Comparing four minima of two electrons on charges 1/3, 3/2, 1/3 and 1/3

Two electrons move in the continuum around fixed charges 3/2, 1/3, 1/3 and 1/3. In atomic units Ĥ has their kinetic energy and all Coulomb energies, including C/R among the centres. E(R) is the lowest level of the symmetry named:
(a) X(1), X(2), X(3) and X(4) lie on a line in that order, with spacing R, with charges (1/3, 3/2, 1/3, 1/3): ¹Σ⁺ (totally symmetric) of C∞v
(b) X(1), X(2), X(3) and X(4) lie on a line in that order, with spacing R, with charges (3/2, 1/3, 1/3, 1/3): ¹Σ⁺ (totally symmetric) of C∞v
(c) X(2), X(3) and X(4) form an equilateral triangle, at a distance R from X(1) at its centre, with charges (3/2, 1/3, 1/3, 1/3): ¹A₁′ of D3h
(d) X(1), X(2), X(3) and X(4) form a regular tetrahedron of edge R, with charges (3/2, 1/3, 1/3, 1/3): ¹A₁ of C3v
How do their minima over R compare?

Bounds are rounded outwards (lower ones down, upper ones up). Differences between minima and their percentages come from the printed bounds.

At sizes chosen from an uncertified scan of each curve, correlated Gaussians give upper bounds. Lower bounds come from Bazley's projection of the repulsion, or from Temple's inequality weighted by the inverse kinetic energy, with Bazley's bound on the next level of the same symmetry. Near each minimum:

curve | C | enclosures of E at sizes R
(a) | (1/9)/1 + 2·(1/2)/1 + (1/9)/2 + (1/2)/2 + (1/9)/3 ≈ 1.454 | [−1.55822667, −1.55821830] at 1.835, [−1.55824232, −1.55823431] at 1.85, [−1.55822886, −1.55822020] at 1.872
(b) | 2·(1/9)/1 + (1/2)/1 + (1/9)/2 + (1/2)/2 + (1/2)/3 ≈ 1.194 | [−1.49355223, −1.49354518] at 1.79, [−1.49356349, −1.49355643] at 1.81, [−1.49355149, −1.49354400] at 1.832
(c) | 3·(1/2)/1 + 3·(1/9)/1.732 ≈ 1.692 | [−1.59038743, −1.59038210] at 1.9, [−1.59039853, −1.59039319] at 1.92, [−1.59038779, −1.59038238] at 1.93
(d) | 3·(1/9)/1 + 3·(1/2)/1 ≈ 1.833 | [−1.5629696, −1.5629515] at 1.915, [−1.5629941, −1.5629788] at 1.94, [−1.5629655, −1.5629484] at 1.96

Scaling lengths by R turns R²Ĥ into a kinetic energy plus R times a fixed potential, so R²E is concave and lies above its chords. The chords through those sizes bound the minimum, and chords through further ones, which are not listed, show that E is higher in the rest of the range given. Where that range is open at one end or both, bounds without the electrons' repulsion cover what remains. A minimum over less than all R may be only local.

curve | sizes solved | range | R at the minimum | minimum | above (c)
(a) | 22 | R ≤ 7.8 | 1.835 to 1.872 | [−1.5582903, −1.55823431] | [0.03210289, 0.03220249] (±0.15%)
(b) | 26 | R ≤ 5.2 | 1.79 to 1.832 | [−1.4936122, −1.49355643] | [0.09678099, 0.09688037] (±0.051%)
(c) | 20 | R ≤ 8 | 1.9 to 1.93 | [−1.5904368, −1.59039319] | —
(d) | 19 | R ≤ 8.5 | 1.915 to 1.96 | [−1.563049, −1.5629788] | [0.02734419, 0.0274580] (±0.21%)

The minima are ordered (c) < (d) < (a) < (b). At R = 1.92, (c) is at least 0.02734419 below each of the others anywhere in its range. Nothing is proved about other shapes.